Ground state of a quantum graph with two independent loops and seven Dirichlet ends

The wires are AB, AC, BD, BF, CK, DE, DG, EF, EH, HI, HJ, IK, JL, AO, CO, DO, FO, IO, JO, KO of length 1. On each, the Hamiltonian is −d²/dx². At an end marked O, ψ = 0. At the vertices A to L, ψ is continuous and its outgoing slopes add up to zero. Bound the lowest level λ₁.

Bounds are rounded outwards (lower ones down, upper ones up), and the tabulated energies are rounded up. Gaps come from the printed bounds.

The total length is 20, and cutting DG or JL would isolate a part from O, so rearrangement onto an interval with one free end gives λ₁ ≥ π²/1600 ≥ 0.00616.

The torsion function w solves −w″ = 1. Its vertex values, named after the vertices, obey Σ(own − neighbour's)/ℓ = Σℓ/2, summed over a vertex's wires, of lengths ℓ:

6A − 2B − 2C = 3
−2A + 6B − 2D − 2F = 3
−2A + 6C − 2K = 3
−B + 4D − E − G = 2
−2D + 6E − 2F − 2H = 3
−2B − 2E + 6F = 3
−2D + 2G = 1
−2E + 6H − 2I − 2J = 3
−2H + 6I − 2K = 3
−2H + 6J − 2L = 3
−2C − 2I + 6K = 3
−2J + 2L = 1

So (A, B, C, D, E, F, G, H, I, J, K, L) = (480, 699, 408, 679, 783, 605, 790, 732, 492, 588, 411, 699)/222.

wire | ℓ | w, with x from the first end | maximum | ∫w | ∫w²
AB | 1 | 80/37 + 55x/37 − x²/2 | 3.149 at B | 2.73874 | 7.5832
AC | 1 | 80/37 + 13x/74 − x²/2 | 2.178 at x = 13/74 | 25/12 | 4.3504
BD | 1 | 233/74 + 91x/222 − x²/2 | 3.233 at x = 91/222 | 3.18694 | 10.1586
BF | 1 | 233/74 + 17x/222 − x²/2 | 3.152 at x = 17/222 | 3.02027 | 9.1384
CK | 1 | 68/37 + 19x/37 − x²/2 | 1.970 at x = 19/37 | 1.92793 | 3.7183
DE | 1 | 679/222 + 215x/222 − x²/2 | 3.528 at x = 215/222 | 3.37613 | 11.4179
DG | 1 | 679/222 + x − x²/2 | 3.559 at G | 3.39189 | 11.5272
EF | 1 | 261/74 − 67x/222 − x²/2 | 3.527 at E | 3.20946 | 10.3556
EH | 1 | 261/74 + 10x/37 − x²/2 | 3.5636 at x = 10/37 | 3.49550 | 12.2243
HI | 1 | 122/37 − 43x/74 − x²/2 | 122/37 at H | 2.84009 | 8.1649
HJ | 1 | 122/37 − 11x/74 − x²/2 | 122/37 at H | 3.05631 | 9.3775
IK | 1 | 82/37 + 5x/37 − x²/2 | 2.225 at x = 5/37 | 2.11712 | 4.4947
JL | 1 | 98/37 + x − x²/2 | 3.149 at L | 2.98198 | 8.9144
AO | 1 | 80/37 − 123x/74 − x²/2 | 80/37 at A | 1.16441 | 1.7468
CO | 1 | 68/37 − 99x/74 − x²/2 | 68/37 at C | 1.00225 | 1.2874
DO | 1 | 679/222 − 284x/111 − x²/2 | 3.059 at D | 1.61261 | 3.3815
FO | 1 | 605/222 − 247x/111 − x²/2 | 2.725 at F | 1.44595 | 2.7111
IO | 1 | 82/37 − 127x/74 − x²/2 | 82/37 at I | 1.19144 | 1.8302
JO | 1 | 98/37 − 159x/74 − x²/2 | 98/37 at J | 1.40766 | 2.5675
KO | 1 | 137/74 − 50x/37 − x²/2 | 1.851 at K | 1.00901 | 1.3051

For a positive function, the least value of −w″/w is a lower bound (Barta), so λ₁ ≥ 1/max w ≥ 0.2806. As a trial state, w gives λ₁ ≤ ∫w/∫w² ≈ 46.2590/126.255, at most 0.3664.

Grounding one more vertex (ψ = 0 there) gives a lowest level of at most λ₂. The new torsion function peaks at 3.222 for A, 2.865 for B, 3.372 for C, 2.755 for D, 2.311 for E, 2.798 for F, 3.063 for G, 2.844 for H, 3.299 for I, 3.290 for J, 3.420 for K and 3.432 for L. With E grounded it has A = 568/341, B = 1315/682, C = 535/341, D = 1510/1023, F = 1169/1023, G = 4043/2046, H = 553/341, I = 530/341, J = 1235/682, K = 1051/682, L = 788/341 and peaks at L, so Barta gives λ₂ ≥ 0.432.

The energy of w is 46.2590/126.255 ≈ 0.36639, and its variance is 20/126.255 − 0.36639² ≈ 0.02417. Temple's bound is 0.36639 − 0.02417/(0.432 − 0.36639), which leaves nothing. Each further step solves −v″ = w and replaces w by v. The table gives its energy and variance, and Temple's bound both with λ₂ ≥ 0.432 and with λ₂ ≥ 0.66, which an exact count of levels proves.

step | upper | variance | lower, with 0.432 | with 0.66 | smaller gap/upper | time so far
1 | 0.3664 | 0.02417 | no bound | 0.2840 | 22% | <1 ms
2 | 0.3562 | 0.000854 | 0.3449 | 0.3533 | 0.81% | 3 ms
3 | 0.355021 | 0.000111 | 0.35357 | 0.35465 | 0.10% | 6 ms
4 | 0.354861 | 1.56×10⁻⁵ | 0.354658 | 0.354809 | 0.015% | 9 ms